Conserved strings in an Ising–XXZ model on a star with three arms

Each site has a spin ½ with Pauli matrices X, Y, Z, and a string is a product of these. Find the lowest eigenvalue E₀, and the next, of
  (a) H = −Z₁Z₂ − Z₁Z₃ − Z₁Z₄ + 4X₁X₃ + 4Y₁Y₃
  (b) H = Z₁Z₂ + Z₁Z₃ + Z₁Z₄ + X₁X₄ + Y₁Y₄
  (c) H = −Z₁Z₂ − Z₁Z₃ − Z₁Z₄ + 2X₁X₂ + 2Y₁Y₂
  (d) H = Z₁Z₂ + Z₁Z₃ + Z₁Z₄ + 2X₁X₃ + 2Y₁Y₃

Lower bounds are rounded down. Percentages come from the rounded numbers as printed.

(a) A sum Σ aP of mutually anticommuting strings squares to Σ a², so it is at least −√(Σ a²). Splitting the terms into such groups,
  −Z₁Z₂ + 4X₁X₃ ≥ −√(1 + 16) = −√17
  4Y₁Y₃ − Z₁Z₄ ≥ −√(16 + 1) = −√17
  −Z₁Z₃ ≥ −1
and E₀ ≥ −1 − 2√17 ≥ −9.2463.

The independent strings q₁ = Z₁Z₃ and q₂ = Z₂Z₄ commute with each other and with every term, so each can be set to ±1. Since Z₁Z₄ = q₂·Z₁Z₂, Y₁Y₃ = −q₁·X₁X₃, Z₁Z₃ = q₁,
  H = −q₁ + (−1 − q₂)Z₁Z₂ + (4 − 4q₁)X₁X₃.
Here Z₁Z₂ and X₁X₃ anticommute. In a sector their sum is traceless, and gives a square root with either sign.

Each row is a sector. Its lowest level is the constant, if any, minus the length of each vector of coefficients.
q₁ q₂ | constant | coefficients of Z₁Z₂, X₁X₃ | lowest level
+ + | −1 | (−2, 0) | −3
+ − | −1 | (0, 0) | −1
− + | 1 | (−2, 8) | 1 − 2√17 ≈ −7.246
− − | 1 | (0, 8) | −7

Each choice of the q's and of the roots' signs holds two states. So E₀ = 1 − 2√17 ≈ −7.2462, with two states. The next level is −7, and the gap is −8 + 2√17 ≈ 0.2462. The first bound was 28% too low.

(b) Grouping the terms,
  Z₁Z₂ + X₁X₄ ≥ −√(1 + 1) = −√2
  Z₁Z₃ + Y₁Y₄ ≥ −√(1 + 1) = −√2
  Z₁Z₄ ≥ −1
and E₀ ≥ −1 − 2√2 ≥ −3.8285.

The independent strings q₁ = Z₂Z₃ and q₂ = Z₁Z₄ commute with each other and with every term, so each can be set to ±1. Since Z₁Z₃ = q₁·Z₁Z₂, Y₁Y₄ = −q₂·X₁X₄, Z₁Z₄ = q₂,
  H = q₂ + (1 + q₁)Z₁Z₂ + (1 − q₂)X₁X₄.
Here Z₁Z₂ and X₁X₄ anticommute. In a sector their sum is traceless, and gives a square root with either sign.

q₁ q₂ | constant | coefficients of Z₁Z₂, X₁X₄ | lowest level
+ + | 1 | (2, 0) | −1
+ − | −1 | (2, 2) | −1 − 2√2 ≈ −3.828
− + | 1 | (0, 0) | 1
− − | −1 | (0, 2) | −3

Each choice of the q's and of the roots' signs holds two states. So E₀ = −1 − 2√2 ≈ −3.8284, with two states. The next level is −3, and the gap is −2 + 2√2 ≈ 0.8284. The first bound was already exact.

(c) Grouping the terms,
  2X₁X₂ − Z₁Z₃ ≥ −√(4 + 1) = −√5
  2Y₁Y₂ − Z₁Z₄ ≥ −√(4 + 1) = −√5
  −Z₁Z₂ ≥ −1
and E₀ ≥ −1 − 2√5 ≥ −5.4722.

The independent strings q₁ = Z₁Z₂ and q₂ = Z₃Z₄ commute with each other and with every term, so each can be set to ±1. Since Z₁Z₄ = q₂·Z₁Z₃, Y₁Y₂ = −q₁·X₁X₂, Z₁Z₂ = q₁,
  H = −q₁ + (−1 − q₂)Z₁Z₃ + (2 − 2q₁)X₁X₂.
Here Z₁Z₃ and X₁X₂ anticommute. In a sector their sum is traceless, and gives a square root with either sign.

q₁ q₂ | constant | coefficients of Z₁Z₃, X₁X₂ | lowest level
+ + | −1 | (−2, 0) | −3
+ − | −1 | (0, 0) | −1
− + | 1 | (−2, 4) | 1 − 2√5 ≈ −3.472
− − | 1 | (0, 4) | −3

Each choice of the q's and of the roots' signs holds two states. So E₀ = 1 − 2√5 ≈ −3.4721, with two states. The next level is −3, and the gap is −4 + 2√5 ≈ 0.4721. The first bound was 58% too low.

(d) Grouping the terms,
  Z₁Z₂ + 2X₁X₃ ≥ −√(1 + 4) = −√5
  2Y₁Y₃ + Z₁Z₄ ≥ −√(4 + 1) = −√5
  Z₁Z₃ ≥ −1
and E₀ ≥ −1 − 2√5 ≥ −5.4722.

The independent strings q₁ = Z₁Z₃ and q₂ = Z₂Z₄ commute with each other and with every term, so each can be set to ±1. Since Z₁Z₄ = q₂·Z₁Z₂, Y₁Y₃ = −q₁·X₁X₃, Z₁Z₃ = q₁,
  H = q₁ + (1 + q₂)Z₁Z₂ + (2 − 2q₁)X₁X₃.
Here Z₁Z₂ and X₁X₃ anticommute. In a sector their sum is traceless, and gives a square root with either sign.

q₁ q₂ | constant | coefficients of Z₁Z₂, X₁X₃ | lowest level
+ + | 1 | (2, 0) | −1
+ − | 1 | (0, 0) | 1
− + | −1 | (2, 4) | −1 − 2√5 ≈ −5.472
− − | −1 | (0, 4) | −5

Each choice of the q's and of the roots' signs holds two states. So E₀ = −1 − 2√5 ≈ −5.4721, with two states. The next level is −5, and the gap is −4 + 2√5 ≈ 0.4721. The first bound was already exact.